⁸²Nb in the p3/2–f5/2–p1/2–g9/2 shell model with a surface delta force

⁸²Nb is modelled as 13 protons and 13 neutrons outside an inert ⁵⁶Ni core, in the finite basis of the orbits 1p3/2, 0f5/2, 1p1/2 and 0g9/2 at ε = 0, 0.8, 1.1 and 3.5 MeV. They interact only through the surface delta force −4πA δ(Ω₁₂), with all radial integrals set to 1 and A = 0.6 MeV for pairs of isospin 0 and 0.4 MeV for isospin 1. Bound the ground-state energy E, the lowest of 1.3×10¹⁰ levels.

After allowing for any numerical error, bounds are rounded outwards (lower ones down, upper ones up). Gaps come from the printed numbers, and each set of other percentages is rounded to sum to 100%, counting any unlisted rest.

Some diagonal elements of the interaction V, in MeV:
p1/2–p1/2, J = 0, 1: −0.40, −0.60
p1/2–g9/2, J = 4, 5: −1.20, −0.65 (T = 0) and 0, −0.36 (T = 1)
g9/2–g9/2, J = 0…9: −2.00, −1.55, −0.48, −0.67, −0.25, −0.55, −0.15, −0.60, −0.08, −1.09
Between J = 0 pairs in p3/2, f5/2, p1/2, g9/2, V ≈ [−0.80, −0.98, −0.57, −1.26; −0.98, −1.20, −0.69, −1.55; −0.57, −0.69, −0.40, −0.89; −1.26, −1.55, −0.89, −2.00].

Average over all determinants of protons (p3/2)⁴ (f5/2)⁶ (p1/2)² (g9/2)¹, neutrons (p3/2)⁴ (f5/2)⁶ (p1/2)² (g9/2)¹. Pair counts times means of the unrounded V, isospin 0 then 1, are 10·(−0.720) + 18·(−0.267) for p3/2–p3/2, 24·(−0.900) + 72·(−0.200) for p3/2–f5/2, 8·(−0.900) + 24·(−0.200) for p3/2–p1/2, 4·(−0.900) + 12·(−0.200) for p3/2–g9/2, 21·(−0.771) + 45·(−0.240) for f5/2–f5/2, 12·(−0.900) + 36·(−0.200) for f5/2–p1/2, 6·(−0.900) + 18·(−0.200) for f5/2–g9/2, 3·(−0.600) + 3·(−0.400) for p1/2–p1/2, 2·(−0.900) + 6·(−0.200) for p1/2–g9/2 and 0.55·(−0.818) + 0.45·(−0.222) for g9/2–g9/2. With Σε = 21, this centroid gives E ≤ −105.54.

H is the sum over 325 pairs of V + (ε₁ + ε₂)/25, whose lowest eigenvalues, with their (J, T), are at least −4.616 (1⁺, 0), −4.251 (0⁺, 1), −2.686 (2⁻, 0), −2.487 (4⁻, 0), −2.422 (1⁺, 0), −2.220 (3⁺, 0), −2.011 (2⁺, 0), −1.750 (2⁺, 1) and −1.744 (6⁻, 0). So E ≥ 325·(−4.616) ≥ −1500.20. By Yang's bound one pair state holds at most 26·20/(2·44) = 65/11 pairs, so filling the multiplets gives E ≥ (195/11)·(−4.616) + (195/11)·(−4.251) + (325/11)·(−2.686) + (585/11)·(−2.487) + (195/11)·(−2.422) + (455/11)·(−2.220) + (325/11)·(−2.011) + (975/11)·(−1.750) + (325/11)·(−1.744) ≥ −769.63.

Minimizing ⟨H⟩ over two-body density matrices that obey necessary conditions gives a lower bound. Coupled to good angular momentum, the matrix has 133 entries. D, Q and G require ⟨O†O⟩ ≥ 0 for O = aa, a†a† and a†a, and T1 and T2 require ⟨O†O + OO†⟩ ≥ 0 for a†a†a† and a†a†a, in blocks labelled by the rank, parity and isospin of O. Where a row's optimum clearly violates a block not yet imposed, one is named.
conditions | blocks, largest size | E ≥ | gap | violated eigenvalue | time
D | 26, 6 | −1500.10 | 29526% | G(0⁺, 1): −19 | 30 ms
DQ | 52, 6 | −730.04 | 13212% | G(0⁺, 1): −7.9 | 0.1 s
DG | 58, 9 | −149.47 | 911% | Q(1⁺, 0): −0.21 | 0.2 s
DQG | 84, 9 | −146.54 | 849% | T2(3/2⁺, 1/2): −0.35 | 0.3 s
+T1 | 130, 34 | −143.76 | 790% | T2(3/2⁻, 1/2): −0.22 | 2 s
+T2 | 181, 102 | −127.06 | 437% | – | 16 s
From above, Hartree–Fock (0.5 s) gives −106.45. So −127.06 ≤ E ≤ −106.45 MeV, with the lower bound from the +T2 row, whose own certificate isn't printed. Gaps to that upper bound are shares of 4.72 MeV, the depth of V's lowest eigenvalue, and include that state's own error.

In the trial state, the DQG certificate's squares make up its gap of 40.09 MeV (G 95%, Q 5%). Of its 32 G blocks, these matter most. Listed, from unrounded values, are the lowest eigenvalue at the DQ optimum, the MeV lost if the block is dropped, its squares' value in the trial state, and the main transitions in its leading square.
block | eigenvalue | loss | value | transitions
(0⁺, 1) | −7.93 | 39 | 0.09 | 50% g9/2→g9/2, 23% f5/2→f5/2, 21% p3/2→p3/2
(1⁺, 0) | −7.54 | 13 | 2.31 | 56% g9/2→g9/2, 28% f5/2→f5/2, 15% p3/2→p3/2
(1⁺, 1) | −6.34 | 11 | 1.14 | 33% g9/2→g9/2, 19% f5/2→f5/2, 15% p3/2→f5/2
(3⁺, 0) | −7.11 | 7.7 | 1.79 | 79% g9/2→g9/2, 7% f5/2→f5/2, 6% p3/2→p3/2
(2⁺, 1) | −7.68 | 7.4 | 1.51 | 29% g9/2→g9/2, 18% p1/2→f5/2, 15% f5/2→f5/2
(2⁻, 1) | −4.55 | 5.2 | 4.53 | 71% g9/2→f5/2, 29% f5/2→g9/2
(4⁻, 1) | −4.18 | 3.7 | 7.31 | 27% g9/2→p1/2, 19% g9/2→p3/2, 17% p1/2→g9/2
(2⁻, 0) | −4.55 | 2.5 | 0.73 | 82% g9/2→f5/2, 18% f5/2→g9/2

The orbits' occupations (uncertified), and the number of pairs in the fullest J = 0 isotriplet, with I the total spin:
optimum | p3/2 | f5/2 | p1/2 | g9/2 | pairs | ⟨I²⟩
DQ | 4.00 | 6.10 | 2.00 | 13.90 | 1.17 | −3199.8
DQG | 5.02 | 7.51 | 2.39 | 11.08 | 4.75 | 3.4
+T1 | 5.32 | 7.76 | 2.48 | 10.44 | 4.51 | 2.6
+T2 | 6.59 | 9.27 | 2.72 | 7.42 | 3.76 | 19.8
Hartree–Fock | 7.60 | 11.43 | 3.42 | 3.55 | 2.73 | 124.4

With ⟨H⟩ ≤ −106.44 (just above the upper bound) added, the last rung proves that the lowest state has, on average, 0.88 to 8.00 nucleons in p3/2, 2.11 to 12.00 in f5/2, 0.00 to 4.00 in p1/2 and 1.99 to 15.61 in g9/2.